A lower bound worked in full for carbonyl selenide (OCSe) with O–C–Se at 90°, (4e, 3o)

The model geometry is linear, with these bond lengths in Å: C–O 1.15; C–Se 1.71. From there the angle O–C–Se is set to 90°. H is the Coulomb Hamiltonian of 4 electrons in the 3 natural orbitals of a ¹A′ CASSCF/def2-SVP solution, with 22 inner orbitals (18 a′, 4 a″) kept full.

Orbitals (Cs labels; main atomic weights):
1 (a″): Se 4pπ
2 (a″): π(C–O); O 2p 80%, C 2p 16%
3 (a″): π*(C–O, C–Se); C 2p 59%, O 2p 16%, non-valence 20%

With E_pq = Σ_σ a†_pσ a_qσ, and leaving out the constant energy of the nuclei and inner orbitals, H = Σ h_pq E_pq + ½ Σ (pq|rs)(E_pq E_rs − δ_qr E_ps). The integrals below, rounded to whole millihartrees (mEh), define this finite model, whose lower bounds say nothing about the continuum. Those not related to them by permutation symmetry are zero.
h₁₁ = −1359, h₂₂ = −1860, h₃₃ = −1123, h₁₂ = 143, h₁₃ = 66, h₂₃ = 163
(11|11) = 411, (22|22) = 676, (33|33) = 570, (11|22) = 267, (11|33) = 291, (22|33) = 582
(12|12) = 14, (13|13) = 31, (23|23) = 164
(11|12) = 17, (11|13) = 23, (11|23) = 23, (12|13) = 20, (12|22) = −43, (12|23) = 1, (12|33) = −43, (13|22) = −45, (13|23) = −10, (13|33) = −56, (22|23) = −180, (23|33) = −105

Enclose its lowest singlet energy E by a trial state and a certificate short enough to check.

Energy bounds are rounded outwards (lower ones down, upper ones up), and floors on eigenvalues are rounded down. Gaps come from the printed energies.

The determinant Φ with occupations |220⟩ has E₀ = 2h₁₁ + 2h₂₂ + (11|11) + (22|22) + 4(11|22) − 2(12|12) = −4311. These orthogonal functions have its spin:
E₃₂²Φ/2, with coupling to Φ (23|23) = 164, lies −2h₂₂ + 2h₃₃ − (22|22) + (33|33) − 4(11|22) + 4(11|33) + 2(12|12) − 2(13|13) = 1430 above it
E₃₁²Φ/2, with coupling to Φ (13|13) = 31, lies −2h₁₁ + 2h₃₃ − (11|11) + (33|33) − 4(11|22) + 4(22|33) + 2(12|12) − 2(23|23) = 1591 above it
On Φ and these, H − E₀ has the lower triangle [0; 164, 1430; 31, 14, 1591]. The coefficients 1, −0.11, −0.02 give E ≤ −4311 − 19.319/1.0125 ≤ −4330.08. Full CI, which is numerically exact, gives E ≤ −4330.098, so the correlation energy E₀ − E is 19.098 mEh.

On 4 electrons, H is a sum over pairs of K = (h + h′)/3 + v, where h and h′ act on the pair's two electrons and v is their repulsion. A singlet has on average 3 singlet and 3 triplet pairs. Each costs at least K's lowest eigenvalue for its spin (the D condition). The normalized pair 11 has 2×(−1359)/3 + 411 = −495.0, and 12 has (−1359 − 1860)/3 + 267 ± 14. Here are K's blocks, as rounded lower triangles, each with a floor on its eigenvalues that was proved by exact elimination.
Singlet 11, 12, 13, 22, 23, 33: [−495.0; 91.5, −792.0; 63.6, 97.3, −505.3; 14.0, 6.6, 1.4, −564.0; 28.3, −22.0, −5.3, −177.7, −248.3; 31.0, −14.1, −48.1, 164.0, −71.7, −178.7] ≥ −838.1
Triplet 12, 13, 23: [−820.0; 57.3, −567.3; 24.0, 14.7, −576.3] ≥ −834.1
So E ≥ −3×838.1 − 3×834.1 = −5016.6, a gap of 3595% of the correlation energy.

Holes give the Q condition. The full shell has the Fock elements F₁₁ = −1359 + 411 + 2×267 − 14 + 2×291 − 31 = 123, F₂₂ = −1860 + 676 + 2×267 − 14 + 2×582 − 164 = 336, F₃₃ = −1123 + 570 + 2×291 − 31 + 2×582 − 164 = 998, F₁₂ = 41, F₁₃ = −58 and F₂₃ = −96, and the energy tr(h + F) = −2885. Its 2 holes have −F for h and the same repulsion, and form one singlet pair.
Singlet 11, 12, 13, 22, 23, 33: [165.00; −33.94, −178.00; 114.55, 139.00, −799.00; 14.00, −118.79, 1.41, 4.00; 28.28, 14.00, −94.00, −118.79, −588.00; 31.00, −14.14, 2.83, 164.00, −12.73, −1426.00] ≥ −1445.10
So E ≥ −2885 − 1445.10 = −4330.10, which is exact but for rounding, since any state of one pair is allowed.